Two protons and three neutrons in the 0d3/2 shell with a schematic force: bounds on the lowest T = 1/2 level

Two protons and three neutrons occupy one j = 3/2 orbit, a finite basis of 8 states. In MeV,
H = n₀ − 3 n₁ − 2 n₂ + 2 n₃,
where n_J counts the pairs of angular momentum J = 0, …, 3 (isospin 1 for even J, 0 for odd). Bound E, the lowest of the four levels with isospin T = 1/2 and any total spin I.

After allowing for any numerical error, bounds are rounded outwards (lower ones down, upper ones up). The percentage comes from the printed numbers.

⟨H⟩ depends only on the mean n_J ≥ 0, so minimizing it under any conditions that every state obeys bounds E from below. There are 5·4/2 = 10 pairs, so E ≥ 10·(−3) = −30. Written as a sum over pairs, T² fixes Y = n₀ + n₂ at T(T + 1)/2 + 3·5·3/8 = 6. These sum rules give −24.000, at n₁ = 4 and n₂ = 6.

The square of the rank-k multipole operator (k = 1, …, 3) can't be negative. Recoupled into pairs, it is G_k = 5 + 2 Σ R_k(J) n_J ≥ 0, with R_k(J) = −4(−1)^J{3/2 3/2 J; 3/2 3/2 k} (a 6j symbol). The isovector one (k ≥ 1) is G′_k = 15 + 2 (Σ_(J even) − 3 Σ_(J odd)) R_k(J) n_J ≥ 0. The three holes form pairs too. In a channel of w = 2J + 1 (singlet) or 3(2J + 1) (triplet) states, reordering the operators counts h_J = n_J + w(1 − 2·5/8) ≥ 0 of them, so n₀ ≥ 3/4, n₁ ≥ 3/4, n₂ ≥ 15/4 and n₃ ≥ 7/4. The SO(5) quasi-spin Casimir gives n₀ = [(5 − v)(9 − v)/4 + t(t + 1) − 3/4]/4 at seniority v and reduced isospin t. State counting allows (v, t) = (1, 1/2) and (3, 1/2), with n₀ = 2 and 3/4, so n₀ ≤ 2.

Of these 11 inequalities the minimum violates five. Each step imposes the violated one that raises the bound most. Only the closest runners-up are named.
1. Imposing n₃ ≥ 7/4 gives E ≥ −15.250, at n₁ = 9/4, n₂ = 6 and n₃ = 7/4. In its place, G₁ (which was −3.3) would give −17.875, G′₃ (which was −1.8) would give −21.375 and n₀ ≥ 3/4 would give −21.750.
2. Imposing n₀ ≥ 3/4 gives E ≥ −13.0000, at n₀ = 3/4, n₁ = 9/4, n₂ = 21/4 and n₃ = 7/4. In its place, G₂ (which was −0.60) would give −14.688.
Now all 11 hold. The linear program's multipliers give a certificate, in which no term after the first is negative in this sector. Using Σ n_J = 10,
H = −13 + 5 h₃ + 3 h₀ + (Y − 6) ≥ −13.
Leaving out one group at a time, the linear program falls to −16.750 without the hole pairs, and can spare seniority, the G′_k, the even-rank G_k or the odd-rank G_k.

Trial states in this sector bound E from above. The one of seniority 1, with n_J ≈ 2.00, 1.20, 4.00, 2.80, gives E ≤ −3.999. The best T = 1/2 vector in 5 determinants (7 ms), with n_J ≈ 0.75, 2.25, 5.25, 1.75, gives E ≤ −12.9999. Before rounding, the best vector is within 10⁻⁶ MeV of the linear program (<1 ms), so −13.0000 ≤ E ≤ −12.9999 MeV. The sum rules alone fell short by 183% of the 5.9999 MeV of binding below −7.0000, the mean energy of all T = 1/2 states.

Adding ⟨H⟩ ≤ −12.99 and extremizing each n_J encloses its mean in the true lowest state.
J | linear program
0 | 0.75 to 0.76
1 | 2.24 to 2.25
2 | 5.24 to 5.25
3 | 1.75 to 1.76
An average state of this isospin has n₁ = 1.2, so the lowest one has at least 1.8 times as many J = 1 pairs.